Rydberg blockade on a 24-site patch of the kagome lattice, at detuning Δ = 0

24 atoms sit on a triangular grid of spacing 1 (dots are empty):
   .   .   1   2   .   .
 .   .   .   3   .   4   .
   5   6   7   8   9  10
11   .  12   .  13   .  14
  15  16  17  18  19  20
 .  21   .  22   .   .   .
   .   .  23  24   .   .
A radius of 1.9 blockades 66 pairs. No such pair may be doubly excited. In units of half the Rabi frequency, H = −Σ σˣᵢ − Δk on the allowed configurations, where k counts excited atoms and Δ = 0. Bound the lowest energy E₀.

Bounds, including those on Hψ/ψ, ⟨k⟩ and the cliques' levels, are rounded outwards (lower ones down, upper ones up). Widths come from the printed bounds.

Keeping the blockade only inside the cliques {1,2,3}, {4,9,10}, {5,12,15}, {6,11,16}, {7,8,13}, {14,19,20}, {17,21,23}, {18,22,24} enlarges the space, which can only lower the energy. Each clique is then a superatom whose drive grows as √size, with lowest level −√3 > −1.733, so E₀ ≥ −8×1.733 = −13.864.

Off-diagonal elements are ≤ 0, so E₀ ≥ min Hψ/ψ for any ψ > 0 (Barta). The N(k) configurations with k excitations leave at most F(k) atoms free to be excited. Take ψ = 0.58ᵏ. Then Hψ/ψ (last column) is lowest for an excited set that leaves the most free:
k | N | such a set | its free atoms | F | −k/0.58 − 0.58F ≥
0 | 1 | {} | {1…24} | 24 | −13.92
1 | 24 | {1} | {4,5,6,8…24} | 20 | −13.33
2 | 210 | {1,4} | {5,6,11…24} | 16 | −12.73
3 | 856 | {1,4,14} | {5,6,11,12,13,15,16,17,18,21,22,23,24} | 13 | −12.72
4 | 1720 | {1,4,13,14} | {5,6,11,12,15,16,21,22,23,24} | 10 | −12.7
5 | 1658 | {1,4,13,14,24} | {5,6,11,12,15,16,21} | 7 | −12.69
6 | 713 | {1,4,11,12,13,14} | {21,22,23,24} | 4 | −12.67
7 | 116 | {1,4,11,12,13,14,21} | {22,24} | 2 | −13.23
8 | 6 | {1,4,11,12,13,14,21,22} | {} | 0 | −13.8
So this ψ gives E₀ ≥ −13.92. From above, ψ = 0.5ᵏ weights the rows by N×0.25ᵏ, mostly k = 0 (2.4%), k = 1 (14.3%), k = 2 (31.2%), k = 3 (31.8%), k = 4 (16.0%) and k = 5 (3.9%). The unrounded weights give ⟨k⟩ ≥ 2.580, so E₀ ≤ −(2/0.5)⟨k⟩ ≤ −10.32.

Now let ψ be any function of k. Barta gives E₀ ≥ −12.75 if every ratio r(k) = ψ(k+1)/ψ(k) has F(k)r(k) ≤ 12.75 − k/r(k−1). Rounding each down:
  r(0) = 12.75/24 → 0.5312
  r(1) = (12.75 − 1/0.5312)/20 → 0.5433
  r(2) = (12.75 − 2/0.5433)/16 → 0.5667
  r(3) = (12.75 − 3/0.5667)/13 → 0.5735
  r(4) = (12.75 − 4/0.5735)/10 → 0.5775
  r(5) = (12.75 − 5/0.5775)/7 → 0.5845
  r(6) = (12.75 − 6/0.5845)/4 → 0.6212
  r(7) = (12.75 − 7/0.6212)/2 → 0.7407
and finally 12.75 − 8/0.7407 ≈ 1.9 ≥ 0. This is a tridiagonal eigenproblem with squared off-diagonals (k+1)F(k) = 24, 40, 48, 52, 50, 42, 28, 16. Rayleigh's upper bound replaces F(k) by its mean (k+1)N(k+1)/N(k), giving 24, 2²×210/24 ≈ 35.0, 3²×856/210 ≈ 36.7, 4²×1720/856 ≈ 32.1, 5²×1658/1720 ≈ 24.1, 6²×713/1658 ≈ 15.5, 7²×116/713 ≈ 7.97, 8²×6/116 ≈ 3.31.

Barta's and Rayleigh's bounds, each optimized separately, with parameters counted after symmetry and widths relative to the 10.5521 that driving provably gains:
  ψ(k), from the two tridiagonal eigenvalues (8 parameters): [−12.7459, −10.3524], 23%
  a factor per excited atom (12 parameters): [−13.8565, −10.4643], 32%
  × a function of k (19 parameters): [−12.4890, −10.4802], 19%
  × a factor per free atom (31 parameters, 0.5 s): [−10.9246, −10.5449], 3.6%
  × pair factors at distance 2 in the blockade graph (83 parameters, 5 s): [−10.6756, −10.5502], 1.2%
  eigenvector (all 5304 configurations): [−10.5522, −10.5521]

Elsewhere ψ(k) gives [−4.99, −4.62] at Δ = −4, [−22.35, −18.23] at Δ = 2 and [−160.80, −160.16] at Δ = 20. For large Δ the ends approach −8Δ − 16/Δ and −8Δ − 3.31/Δ.